Zero-range trimers of three nucleons of total spin and isospin 1/2

Three nucleons of total spin and isospin 1/2 are at rest in the continuum, with orbital angular momentum L = 0. Units are MeV and fm, with ħ²/2m = 20.74. The spin-singlet and spin-triplet pairs have zero-range s-wave forces, which act only while the third particle's wave number q is below Λ = 10. The scattering length is a₁ = −5, −10, −23.7, ∞, 20 or 6 for the first, with a₂ = 4.32. Enclose the trimers' energies E = −B.

Bounds and ranges are rounded outwards (lower ends down, upper ends up), with λ and each entry of Schur's maximum rounded up. Percentage excesses come from the printed bounds.

Counting levels. Below the dimer threshold, the number of levels under −B equals the number of eigenvalues above 1 of the Skorniakov–Ter-Martirosian kernel K(q, q′) on 0 < q < Λ (Birman–Schwinger). With k = ħ²/2m, a pair ij and its spectator l have kinetic energy κp² + νq², where κ = kᵢ + kⱼ and ν = kₗ + kᵢkⱼ/κ, and d(q) is the pair's inverse scattering amplitude. Passing a particle k from a pair κ to a pair κ′ contributes w/(π sin φ) times the Legendre function Q₀(z) = artanh(1/z), where sin φ = k/√(κκ′) and w counts the spin-weighted exchanges:
spin-singlet has κ = 41.48 and ν = 31.11, so d₁(q) = √(0.75q² + 0.02411B) − 1/a₁;
spin-triplet has κ = 41.48 and ν = 31.11, so d₂(q) = √(0.75q² + 0.02411B) − 1/a₂;
w = 1/2 and sin φ ≈ 0.5000 give K₁₁ ≈ 0.3183 Q₀[(41.48q² + 41.48q′² + B)/(41.48qq′)]/√(d₁(q) d₁(q′));
w = 3/2 and sin φ ≈ 0.5000 give K₁₂ ≈ 0.9549 Q₀[(41.48q² + 41.48q′² + B)/(41.48qq′)]/√(d₁(q) d₂(q′));
w = 1/2 and sin φ ≈ 0.5000 give K₂₂ ≈ 0.3183 Q₀[(41.48q² + 41.48q′² + B)/(41.48qq′)]/√(d₂(q) d₂(q′)).
K is symmetric. These decimals are rounded, and everything is calculated from the unrounded κ, ν and sin φ.

Scale invariance. At B = 1/a = 0 and without the cut-off, each block multiplies q^(is − 1/2) by 2w sinh(φs)/[s sin 2φ cosh(πs/2)]. At s = 0 these form the matrix [0.6046, 1.8138; 1.8138, 0.6046], whose top eigenvalue is at most λ = 2.419. It falls to 1 at s₀ ∈ [1.00623, 1.00624], so when every a is infinite there is an Efimov tower, with energy ratios tending to exp(2π/s₀) ≈ 515. Since Q₀ is positive and falls as B grows, Schur's test rules out levels below −B if d(q) ≥ λq√(ν/κ) for all q < Λ. Take a₁ = −23.7, where the threshold is at B ≈ 2.223. The worst q is Λ, so B ≤ max of κ(λΛ√(ν/κ) + 1/a)² − νΛ², that is of 15020 and 15498.

Sharper tests. A trace of K² or K⁴ below 1 also excludes levels. For two-sided bounds, K is interpolated at n Gauss points on each of about 5 panels (more at shallower depths). Analyticity bounds the error in the Hilbert–Schmidt norm by a δ ∝ 3⁻ⁿ, and no eigenvalue moves by more. For the lowest level:
test | B ≥ | B ≤ | its excess over the best lower bound | time
Schur's test | – | 15498 | 10498% | <0.01 s
tr K² < 1 | – | 232 | 59% | 0.07 s
tr K⁴ < 1 | – | 156 | 6.7% | 0.07 s
n = 7, δ ≈ 0.072 | 68 | 212 | 45% | 0.2 s
n = 10, δ ≈ 0.0027 | 144 | 149 | 1.9% | 0.1 s
n = 14, δ ≈ 3.3×10⁻⁵ | 146.20 | 146.26 | 0.021% | 0.1 s
n = 19, δ ≈ 1.4×10⁻⁷ | 146.2298 | 146.2304 | 0.00041% | 0.2 s
At that level K's largest eigenvalues in size are about 1.000, −0.500, 0.193, −0.097 and 0.037; all but the 1 are slack in the traces. The leading eigenvector is 49% spin-singlet and 51% spin-triplet. As the depth below threshold shrinks, the three highest eigenvalues rise (uncertified; the trace runs over all, unrounded):
depth | first | second | third | tr K²
10000 | 0.0721 | 0.00053 | 4.7×10⁻⁶ | 0.006499
1000 | 0.4883 | 0.0376 | 0.00314 | 0.2999
100 | 1.088 | 0.2359 | 0.0497 | 1.551
10 | 1.544 | 0.5480 | 0.1757 | 3.393
1 | 1.858 | 0.8349 | 0.3214 | 5.291
0.01 | 2.134 | 1.063 | 0.4345 | 7.147
0.0001 | 2.178 | 1.094 | 0.4485 | 7.436

The spectrum, with n = 19 (14 for the last column) and up to five levels. Depths are measured from the threshold.
a₁ | threshold B | depths of the levels | any other is shallower than
−5 | 2.223 | [132.9, 133.0]; [0.01092, 0.01093] | 0.0002
−10 | 2.223 | [139.8, 139.9]; [0.04809, 0.04810] | 0.0002
−23.7 | 2.223 | [144.0, 144.1]; [0.09401, 0.09402] | 0.0002
∞ | 2.223 | [147.0, 147.1]; [0.1469, 0.1470] | 0.0002
20 | 2.223 | [150.8, 150.9]; [0.2420, 0.2421] | 0.0002
6 | 2.223 | [159.7, 159.8]; [0.7143, 0.7144] | 0.0002